Freezing one spin at a time: a lower bound for an acyclic C₁₄H₁₆ dication in the Hubbard model

The neutral parent is C₁₄H₁₆, with the SMILES [CH2]C(=C)C=CC([CH2])=CC=CC(=C)C=C. Its 14 carbons, numbered in that order, have one π orbital each, and the 13 bonds are 1–2–3, 4–5–6–7, 8–9–10–11–12, 13–14, 2–4, 6–8 and 11–13. The Hamiltonian is H = −t Σ hᵢⱼ + U Σ nᵢ↑nᵢ↓, where hᵢⱼ = Σσ (c†ᵢσ cⱼσ + h.c.) hops along a bond. Here t = 1 and U = 2, so energies are in units of t.

We bound E₀, the lowest energy of this finite lattice model with 12 π electrons, from below using only 14×14 matrices.

Bounds are rounded outwards (lower ones down, upper ones up), unless marked “about”. Gaps and percentages come from the printed numbers.

The Hückel levels are ±2.089, ±1.932, ±1.681, ±1.149, ±0.701, ±0.518 and 0 (twice), so 12 free electrons close a shell below a gap of 0.518. Minimizing the one-body part and the interaction separately gives about −16.14. From above, the best determinant found, which breaks spin symmetry with |n↑ − n↓| up to 0.55, gives −10.926 and a matrix-product state of bond dimension 200 gives E₀ ≤ −11.878, a correlation energy of 0.952.

Every multiplet has a state with six electrons of each spin. Write H = H↑ + H↓, where H↑ has the up spins' one-body terms and half of the interaction. The down electrons don't move in H↑ (a Falicov–Kimball model), so its minimum is found by freezing them on six atoms, raising those by 1, and filling the lowest six levels. H↓ has the same minimum. There are 3,003 patterns, in 2,211 symmetry classes, and all were bounded in interval arithmetic in 0.2 s. These are the lowest eight and the highest two. A bond is cut if just one of its ends holds a frozen electron.

frozen on | equivalent patterns | bonds cut | moving electrons there | energy ≥
{1, 3, 7, 8, 10, 12} | 1 | 8 | 1.21 | −6.4843
{1, 3, 4, 8, 10, 12} | 1 | 9 | 1.21 | −6.4439
{1, 3, 7, 10, 12, 13} | 1 | 8 | 1.21 | −6.4362
{1, 3, 7, 8, 12, 13} | 1 | 8 | 1.23 | −6.4286
{1, 3, 8, 10, 12, 13} | 1 | 9 | 1.25 | −6.4224
{1, 3, 7, 8, 10, 14} | 1 | 8 | 1.24 | −6.4177
{1, 3, 4, 7, 10, 12} | 1 | 8 | 1.25 | −6.4070
{1, 3, 4, 7, 8, 12} | 1 | 8 | 1.28 | −6.3935
{2, 4, 5, 11, 13, 14} | 1 | 5 | not unique | −5.3143
{2, 4, 5, 6, 13, 14} | 1 | 5 | not unique | −5.3131

With {1, 3, 7, 8, 10, 12} frozen, the filled levels are −1.888, −1.728, −1.378, −0.908, −0.432 and −0.149, and the next is 1.000. Before rounding, the filled levels add up to the table's first energy, so E₀ ≥ 2×(−6.4843) = −12.9686. That closes 74% of the distance from −16.14 to the upper bound and leaves 115% of the correlation energy.

Nothing yet makes the frozen and the moving electrons share one density, as the two spins do at Sᶻ = 0 in any multiplet. Adding Σ wᵢ(nᵢ↑ − nᵢ↓) to H↑ and subtracting it from H↓ leaves H unchanged, and keeps the halves mirror images. A moving electron now pays wᵢ and a frozen one −wᵢ. The table gives mean densities per spin and atom for the pattern above, each rounded on its own, and tuned values of w, with w₁ = 0.

equivalent atoms | frozen | moving | trial state | w
1, 3 | 1 | 0.16 | 0.31 | 0
2 | 0 | 0.64 | 0.43 | 0.21
4 | 0 | 0.55 | 0.48 | 0.17
5 | 0 | 0.54 | 0.47 | 0.17
6 | 0 | 0.65 | 0.47 | 0.2
7 | 1 | 0.20 | 0.42 | 0.06
8 | 1 | 0.25 | 0.40 | 0.11
9 | 0 | 0.69 | 0.46 | 0.18
10 | 1 | 0.25 | 0.40 | 0.11
11 | 0 | 0.65 | 0.46 | 0.2
12 | 1 | 0.18 | 0.42 | 0.06
13 | 0 | 0.48 | 0.50 | 0.18
14 | 0 | 0.59 | 0.49 | 0.15

lowest patterns now | bonds cut | filled levels' sum ≥ | Σw over the pattern | energy ≥
{1, 2, 5, 8, 11, 14} | 10 | −5.2492 | 0.84 | −6.0892
{1, 2, 5, 7, 8, 11} | 10 | −5.3386 | 0.75 | −6.0886
{1, 5, 7, 8, 11, 14} | 10 | −5.3967 | 0.69 | −6.0867
{1, 2, 5, 7, 11, 14} | 9 | −5.2954 | 0.79 | −6.0854
{1, 2, 5, 8, 10, 14} | 9 | −5.3330 | 0.75 | −6.0830
{4, 7, 9, 11, 12, 14} | 8 | −5.2622 | 0.82 | −6.0822

So E₀ ≥ 2×(−6.0892) = −12.1784, and the gap shrinks by 72%, to 32% of the correlation energy. For other U and electron numbers N the same steps give:

U | N | a lowest pattern at w = 0 | bonds cut | E₀ ≥ | with tuned w | E₀ ≤ (determinant)
−4 | 12 | {2, 4, 6, 9, 11, 14} | 12 | −32.378 | −32.161 | −29.710
0.5 | 12 | {1, 3, 7, 8, 10, 12} | 8 | −15.194 | −14.899 | −14.799
4 | 12 | {1, 3, 7, 8, 10, 12} | 8 | −11.070 | −10.160 | −7.664
8 | 12 | {1, 3, 4, 7, 9, 14} | 8 | −9.152 | −8.333 | −5.245
16 | 12 | {1, 3, 4, 5, 7, 14} | 6 | −8.011 | −7.436 | −4.330
2 | 10 | {1, 3, 4, 7, 12} | 6 | −13.442 | −12.486 | −11.449
2 | 14 | {2, 5, 7, 8, 10, 12, 13} | 13 | −11.462 | −11.462 | −9.861